The equation of state of the extended Hubbard model on the dice lattice

Spin-½ electrons move on an infinite two-dimensional lattice with sites A, B and C in each cell. Each cell's bonds, with the far end's cell offset in brackets, are A–B, B–A(1,0), C–A(1,0), B–A(0,1), C–A(0,1), C–A(1,1). Coordination numbers are 6 for A, and 3 for B and C.

  H = Σ_bonds [−t T_ij + V n_i n_j] + Σ_sites U d_i,

with T_ij = Σ_σ (c†_iσ c_jσ + h.c.), n_i = n_i↑ + n_i↓ and d_i = n_i↑ n_i↓. Here t = 1, V = 2 and U = 16. Let e(n) be the ground-state energy per site at n electrons per site. What do bounds on it prove about the chemical potential, the charge gap at n = 2/3 and phase separation?

Bounds are rounded outwards (lower ones down, upper ones up), the lines' intercepts down and trial values Φ up. Percentages come from the printed numbers.

Lower bounds come from Anderson's argument. In a symmetry-averaged state equivalent terms have equal means, so one cell of H − μ Σ n_i has the same mean as any cluster operator h with the same total coefficient for each type of term. That mean is at least the lowest level of h over all particle numbers. The equivalent sites are B ~ C. The coefficients are optimized on the sites A00 B00 A01 A10, and then on A00 B00 C00 A01 B01 A02 A10 A11, there with T_ij and S_i·S_j allowed on further pairs (S_i the spin at i), in 9 s a point. Sites are named by position, so B10 is site B of cell (1,0). Upper bounds are from mean-field states or strips in matrix-product states of bond dimension up to 64. The gap between the two is given relative to the energy that the upper bound gains over uncorrelated sites, filled at random so as to minimize just the on-site terms.

At n = 2/3, with sites numbered from 1 as listed, the coefficients on four sites, at μ = 4.82, round to
  h = −6(T_12 + T_23 + T_24)/3 + 16(d_1 + d_3 + d_4)/3 + 32 d_2 + 12(n_1 n_2 + n_2 n_3 + n_2 n_4)/3 − 4.82(n_1 + n_3 + n_4)/3 − 9.64 n_2.
With 0, 1, 2, … electrons the lowest levels are about 0.00, −10.927, −10.943, −9.21, −6.60, −1.18, 3.63, 20.38, 67.08. The proved minimum gives e ≥ [−10.9433 + 4.82 × 2]/3 ≥ −0.435.

The table's other lower bounds, including all those on 8 sites, come from separate certificates that are not shown. Unless stated otherwise, what follows uses the better lower bound in each row. Each certificate holds at every density, as a line of slope μ below e(n).
n | lower bound, 4 sites | lower bound, 8 sites | upper bound | uncorrelated sites | gap | the better bound's line
1/3 | −1.132 | −0.863 | −0.457 | 0.444 | 45% | −0.898 + 0.104n
2/3 | −0.435 | −0.251 | −0.196 | 1.778 | 2.8% | −5.774 + 8.284n
1 | 3.246 | 3.449 | 3.673 | 4.000 | 69% | −10.955 + 14.404n
4/3 | 9.659 | 9.966 | 10.135 | 12.444 | 7.3% | −19.577 + 22.157n
5/3 | 18.532 | 18.536 | 18.544 | 21.778 | 0.25% | −47.273 + 39.485n
Exactly, e(0) = 0 and e(2) = 32.

Since e is convex, its slopes on either side of n lie between those of any chords to a lower and a higher density. The best chords give:
  n = 1/3: μ ≥ (−0.863 − 0)/(1/3) ≥ −2.59 and μ ≤ (−0.196 + 0.863)/(1/3) ≤ 2.01
  n = 2/3: μ ≥ (−0.251 + 0.457)/(1/3) ≥ 0.61 and μ ≤ (3.673 + 0.251)/(1/3) ≤ 11.78
  n = 1: μ ≥ (3.449 + 0.196)/(1/3) ≥ 10.93 and μ ≤ (10.135 − 3.449)/(1/3) ≤ 20.06
  n = 4/3: μ ≥ (9.966 − 3.673)/(1/3) ≥ 18.87 and μ ≤ (18.544 − 9.966)/(1/3) ≤ 25.74
  n = 5/3: μ ≥ (18.536 − 10.135)/(1/3) ≥ 25.20 and μ ≤ (32 − 18.536)/(1/3) ≤ 40.40
The charge gap at n = 2/3, the jump of the slope, is at most 11.78 − 0.61 = 11.17. Chords cannot show that it is positive.

If two densities coexist, e is linear between them. That rules out these pairs, and any that enclose them:
  0 and 2/3: mixed with weights 1/2 and 1/2, they have energy at least −0.126, but e(1/3) ≤ −0.457;
  1/3 and 1: mixed with weights 1/2 and 1/2, they have energy at least 1.293, but e(2/3) ≤ −0.196;
  2/3 and 4/3: mixed with weights 1/2 and 1/2, they have energy at least 4.857, but e(1) ≤ 3.673;
  1 and 5/3: mixed with weights 1/2 and 1/2, they have energy at least 10.992, but e(4/3) ≤ 10.135;
  4/3 and 2: mixed with weights 1/2 and 1/2, they have energy at least 20.983, but e(5/3) ≤ 18.544.

At a given μ the density minimizes e − μn. A line a + sn and a trial value Φ of e − μn then require a + (s − μ)n ≤ Φ.
  At μ = 8 the state with n = 2/3 reaches −5.529, so n ≥ (−5.529 + 0.898)/(0.104 − 8) ≥ 0.58 and n ≤ (−5.529 + 10.955)/(14.404 − 8) ≤ 0.85.
  At μ = 16 the state with n = 1 reaches −12.327, so n ≥ (−12.327 + 10.955)/(14.404 − 16) ≥ 0.85 and n ≤ (−12.327 + 19.577)/(22.157 − 16) ≤ 1.18.
  At μ = 23.5 the state with n = 4/3 reaches −21.198, so n ≥ (−21.198 + 19.577)/(22.157 − 23.5) ≥ 1.20 and n ≤ (−21.198 + 47.273)/(39.485 − 23.5) ≤ 1.64.
  At μ = 31.5 the state with n = 5/3 reaches −33.956, so n ≥ (−33.956 + 19.577)/(22.157 − 31.5) ≥ 1.53 and n ≤ (−33.956 + 47.273)/(39.485 − 31.5) ≤ 1.67.